Onsager's bound for 57 line charges in a round harmonic trap

57 classical line charges (or point vortices) move in a plane: 40 of kind A (charge q = 1, stiffness s = 1), 15 of kind B (charge q = 1, stiffness s = 3) and 2 of kind C (charge q = 3, stiffness s = 6). A pair at distance r has the energy −qq′ ln r, and the trap gives each particle qsρ²/2, where ρ is its distance from the centre. Enclose the lowest energy E₀.

Bounds are rounded outwards (lower ones down, upper ones up). Percentage gaps come from the printed bounds.

Onsager's idea is to smear each charge over a disc of radius a. By Newton's theorem that can only lower the repulsions, and it adds the self-energy q²(1/8 − ½ ln a). The result is a charged fluid, whose energy is convex in its density, so it can't lie below the fluid's equilibrium.

The fluid. A layer that encloses the charge y balances at ρ² = y/s, and adds (y/2)(1 − ln(y/s)) per unit charge, whose integral is y²(3/8 − ¼ ln(y/s)). Stiffer kinds lie inside, with empty gaps between them.
kind | y | ρ | energy
C | 0 to 6 | 0 to 1 | 13.500
B | 6 to 21 | 1.414 to 2.646 | −56.423
A | 21 to 61 | 4.583 to 7.81 | −2258.482
The total is −2301.405.

Smearing also raises a particle's trap energy by (1/4)qsa². The two costs are least at a² = q/s, when the disc has the fluid's density, and then total q²(3/8 − ½ ln a). The table uses the unrounded a.
kind | a | cost each | cost in all
A | 1 | 0.375 | 15.000
B | 0.5774 | 0.64965 | 9.745
C | 0.7071 | 4.93458 | 9.869
Subtracting 34.614 gives E₀ ≥ −2336.02.

The best of 300 numerical descents gives −2336.02 ≤ E₀ ≤ −2334.76. Its particles lie at these ρ:
kind | fluid | crystal | 2a | median distance to the nearest particle of any kind
A | 4.58–7.81 | 17 at 5.36–5.41, 23 at 6.98–7.02 | 2.00 | 1.70
B | 1.41–2.65 | 2 at 1.55, 13 at 2.02–2.26 | 1.15 | 0.93
C | 0.00–1.00 | 2 at 0.52–0.53 | 1.41 | 1.05

Overlapping discs account for 12.8% of the gap (uncertified, from unrounded values): 64 AA pairs within 2.00, the closest at 1.65 (2.4%); 15 BB pairs within 1.15, the closest at 0.91 (3.1%) and 1 CC pair within 1.41, the closest at 1.05 (7.3%). The rest is the smeared crystal's energy above the fluid's. Relative to Σq² = 73, the gap is 1.7%. Other shapes, each at its best size, do no better:
smearing | lower bound | gap
hollow rings | −2339.55 | 6.6%
Gaussian clouds | −2337.43 | 3.7%
discs of one radius, 0.777 | −2338.01 | 4.5%